Sturmian bounds for H₇⁶⁺ as a piece of the body-centred cubic lattice

Nuclei 1–7, each of charge 1, are fixed at (0,1,1), (1,0,0), (2,1,1), (2,3,1), (3,0,0), (3,0,2) and (3,2,2), in units of 4/√3. An electron in ℝ³, at distances r₁, …, r₇ from them, has H = −½Δ − 1/r₁ − … − 1/r₇ in atomic units. We enclose its ground energy E.

Bounds are rounded outwards (lower ones down, upper ones up), and the ratios Mv/v up for E's lower bound and down for its upper one. Gaps and percentages of −E come from the printed bounds.

The point group C₂ makes the sites within {1,4}, {2,7} and {5,6} equivalent. The table gives the distances Rᵢⱼ, the potential of the other charges Zⱼ, and ⟨H⟩ (rounded up) in each nucleus's own 1s orbital. Distances, overlaps and matrices are shown rounded, but used unrounded.
site | to 1 | to 2 | to 3 | to 4 | to 5 | to 6 | to 7 | Σ Zⱼ/Rᵢⱼ | 1s energy
1 | 0 | 4 | 4.62 | 6.53 | 7.66 | 7.66 | 7.66 | 1.01 | −1.51
2 | 4 | 0 | 4 | 7.66 | 4.62 | 6.53 | 8 | 1.13 | −1.62
3 | 4.62 | 4 | 0 | 4.62 | 4 | 4 | 4 | 1.43 | −1.93
5 | 7.66 | 4.62 | 4 | 7.66 | 0 | 4.62 | 6.53 | 1.10 | −1.59
Site 3 gives E ≤ −1.93, and merging all 7 units of charge gives E ≥ −24.5.

In the inner product of −½Δ + k²/2, k/rᵢ = Σₙ Pᵢₙ/n, where Pᵢₙ projects on the n² Sturmians of shell n about site i (hydrogen orbitals, all with exponent k). So H ≥ −k²/2 exactly when K = Σ ZᵢPᵢₙ/n is at most k (Birman–Schwinger). Past shell N, replacing 1/n by 1/(N+1) raises K and gives a lower bound on E, while replacing it by 0 gives an upper bound. As Σₙ Pᵢₙ = 1, either leaves a finite matrix.

For N = 1, K ≤ 3.5 + ½Σ ZᵢPᵢ₁, and that sum's nonzero eigenvalues are those of Mᵢⱼ = S(Rᵢⱼ)Zⱼ, with the overlap S(R) = (1+kR)e^(−kR). For a positive v, the top one lies between the least and greatest (Mv)ᵢ/vᵢ (Collatz–Wielandt). At k = 4.1, S(4) = 1.3×10⁻⁶ and the rest are under 0.0005. With v = 1 the greatest ratio is 1.001. So K ≤ 3.5 + 1.001/2 ≤ 4.1, and E ≥ −8.405.
For the upper bound, K ≥ Σ ZᵢPᵢ₁. At k = 1.15, S(4) = 0.056, S(4.62) = 0.031, S(6.53) = 0.0047, S(7.66) = 0.0015 and S(8) = 0.0010. Here are M, with its columns summed over equivalent sites, and a v:
M | 1,4 | 2,7 | 3 | 5,6 | v | Mv/v
1 | 1.005 | 0.058 | 0.031 | 0.003 | 1 | 1.219
2 | 0.058 | 1.001 | 0.056 | 0.036 | 2 | 1.150
3 | 0.062 | 0.113 | 1 | 0.113 | 3 | 1.170
5 | 0.003 | 0.036 | 0.056 | 1.031 | 2 | 1.152
So K reaches 1.150 ≥ 1.15, and E ≤ −0.66125.

More shells, with k tuned, give these bounds in interval arithmetic. Only functions invariant under C₂ are needed, as the ground state is positive.
N | functions | tail 7/(N+1) | lower | upper | gap/(−E) | time
1 | 4 | 7/2 | −8.01 | −0.67 | 380% | 30 ms
2 | 18 | 7/3 | −4.51 | −0.85 | 190% | 20 ms
3 | 50 | 7/4 | −3.13 | −1.12 | 104% | 30 ms
4 | 106 | 7/5 | −2.45 | −1.38 | 55% | 40 ms
6 | 320 | 1 | −2.03 | −1.80 | 12% | 0.1 s
8 | 716 | 7/9 | −1.971 | −1.911 | 3.1% | 0.6 s
11 | 1774 | 7/12 | −1.954 | −1.931 | 1.2% | 3.6 s
From N = 6 to 11 the gap falls like N^−3.8. The upper bound passes site 3's −1.93 by N = 11. An uncertified Ritz calculation in 301 Gaussians gives −1.944.

A cut only misprices the weight beyond it. Here, uncertified, are the N = 11 trial state's weights ⟨Pᵢₙ⟩ in percent, the Gaussians' ⟨1/rᵢ⟩ = −∂E/∂Zᵢ, and the same derivative of the N = 2 lower bound.
site | n=1 | 2 | 3 | 4 | 5 | 6 | 7 | 8 | n>8 | ⟨1/rᵢ⟩ | at N=2
1 | 0.1 | 0.6 | 2.6 | 9.8 | 22.8 | 30.0 | 20.1 | 6.5 | 7.5 | 0.212 | 1.09
2 | 0.9 | 2.4 | 7.8 | 19.9 | 30.1 | 23.0 | 8.3 | 2.6 | 5.0 | 0.259 | 1.30
3 | 56.1 | 30.9 | 9.0 | 2.3 | 1.0 | 0.3 | 0.2 | <0.1 | 0.2 | 0.948 | 1.81
5 | 0.9 | 2.5 | 8.7 | 21.9 | 31.5 | 21.3 | 6.1 | 2.2 | 4.9 | 0.265 | 1.21
So ⟨−½Δ⟩ ≈ −1.944 + 2×0.212 + 2×0.259 + 0.948 + 2×0.265 ≈ 0.48. Cutting only some sites from 8 shells to 2 drops the lower bound from −1.971 to −2.529 for {1,4} (29% of −E), −2.467 for {5,6} (26%), −2.464 for {2,7} (26%) and −2.005 for {3} (1.8%).

Multiplying every length by t, at N = 8, with the nuclear repulsion U ≥ 3.950/t:
t | E | gap/(−E) | E + U at least
0.25 | [−5.7533, −5.7435] | 0.17% | 10.0
0.5 | [−3.367, −3.348] | 0.57% | 4.53
0.75 | [−2.445, −2.411] | 1.4% | 2.82
1 | [−1.971, −1.911] | 3.1% | 1.97
1.25 | [−1.71, −1.59] | 7.5% | 1.45
1.5 | [−1.55, −1.36] | 14% | 1.08
2 | [−1.42, −1.03] | 38% | 0.555